Sums of squares for a spin-½ chain with XIZ, ZIX, XZ and ZX terms

Each site n ∈ ℤ has a spin ½, with Pauli matrices Xₙ, Yₙ, Zₙ, and

H = Σₙ [−XₙZₙ₊₂ − ZₙXₙ₊₂ − XₙZₙ₊₁ − ZₙXₙ₊₁].

Bound the ground-state energy per site, e, by writing H as a constant plus squares.

Bounds are rounded outwards (lower ones down, upper ones up). Gaps come from the printed numbers.

Term by term, e ≥ −4. Anticommuting terms do better, with a term shared among its translates where that helps: (−Z₁X₃ − 0.5X₁Z₂ − 0.5X₂Z₃)² = 1.5 and (−X₁Z₃ − 0.5Z₁X₂ − 0.5Z₂X₃)² = 1.5, so e ≥ −√1.5 − √1.5 ≥ −2.450.

A square A†A has a nonnegative mean, and a Pauli string's lies in [−1, 1]. Write ≃ for equality once summed over translates.
A = X₁ + Z₁ − X₂ − Z₂ has A†A = 4 − 2X₁X₂ − 2X₁Z₂ − 2Z₁X₂ − 2Z₁Z₂.
B = 12 − 3X₂Z₃ − 3Z₂X₃ − 2X₃Z₄ − 2Z₃X₄ − 4X₁Z₃ − 4Z₁X₃ − 2X₃Z₅ − 2Z₃X₅ has B†B ≃ 210 + 32X₁X₂ − 120X₁Z₂ + 26Y₁Y₂ − 120Z₁X₂ + 32Z₁Z₂ + 12X₁X₃ − 144X₁Z₃ + 40Y₁Y₃ − 144Z₁X₃ + 12Z₁Z₃ + 28X₁X₄ + 28Z₁Z₄ + 16X₁X₅ + 16Z₁Z₅.
C = 6Y₁ + 11Y₂ − 5Y₃ − 12iX₂Z₃ + 12iZ₂X₃ − 3iX₃Z₄ + 3iZ₃X₄ − 8iX₁Z₃ + 8iZ₁X₃ − 11iX₃Z₅ + 11iZ₃X₅ has C†C ≃ 858 − 96X₁X₂ − 284Y₁Y₂ − 96Z₁Z₂ − 138X₁X₃ − 430Y₁Y₃ − 138Z₁Z₃ − 312X₁X₄ − 312Z₁Z₄ − 176X₁X₅ − 176Z₁Z₅.
The summand of H is then ≃ 0.081 A†A + 0.00694 B†B + 0.00062 C†C − 2.31336 − 0.00056 X₁X₂ − 0.0052 X₁Z₂ − 0.00436 Y₁Y₂ − 0.0052 Z₁X₂ − 0.00056 Z₁Z₂ + 0.00228 X₁X₃ − 0.00064 X₁Z₃ − 0.011 Y₁Y₃ − 0.00064 Z₁X₃ + 0.00228 Z₁Z₃ − 0.00088 X₁X₄ − 0.00088 Z₁Z₄ − 0.00192 X₁X₅ − 0.00192 Z₁Z₅, so e ≥ −2.35168, after subtracting the sizes of the leftover strings.

Matrix-product states of bond dimension χ give e ≤ −2.102 (χ = 2) and −2.139 (χ = 4 to 32). From its unrounded means, the best has ⟨A†A⟩ = 0.26, ⟨B†B⟩ = 14.76 and ⟨C†C⟩ = 98. With their weights these contribute 0.021 + 0.102 + 0.061 = 0.184 to its excess of about 0.213 over −2.35168, and the leftover strings the rest. The best product state found has −2.000, which puts the correlation energy at about 0.139. Gaps to −2.139 below are fractions of that.

A semidefinite program finds the best squares built from all strings, of limited length, in a window of sites, with leftover terms of H bounded by their size:

most factors | most sites spanned | window | strings | e ≥ | gap | time
1 | 1 | 4 | 13 | −3.12501 | 709% | 0.01 s
1 | 1 | 12 | 37 | −3.12501 | 709% | 0.02 s
2 | 2 | 4 | 40 | −2.450 | 224% | 0.01 s
2 | 2 | 10 | 112 | −2.335 | 141% | 0.09 s
2 | 3 | 6 | 100 | −2.199 | 43% | 0.08 s
3 | 3 | 4 | 112 | −2.450 | 224% | 0.05 s
3 | 3 | 6 | 208 | −2.168 | 21% | 0.5 s
2 | 3 | 10 | 184 | −2.186 | 34% | 0.6 s
3 | 3 | 8 | 304 | −2.156 | 12% | 3 s
3 | 4 | 6 | 397 | −2.158 | 14% | 3 s

So −2.156 ≤ e ≤ −2.139. The lower bound comes from the row (3, 3, 8), by a separate certificate that is not printed.

uncertified mean | best row's optimum | trial state
XₙZₙ₊₂ | 0.563 | 0.547
ZₙXₙ₊₂ | 0.563 | 0.547
XₙZₙ₊₁ | 0.515 | 0.523
ZₙXₙ₊₁ | 0.515 | 0.523
XₙXₙ₊₁ | 0.400 | 0.413
YₙYₙ₊₁ | 0.152 | 0.139
ZₙZₙ₊₁ | 0.400 | 0.413
XₙXₙ₊₂ | 0.366 | 0.395
YₙYₙ₊₂ | 0.191 | 0.155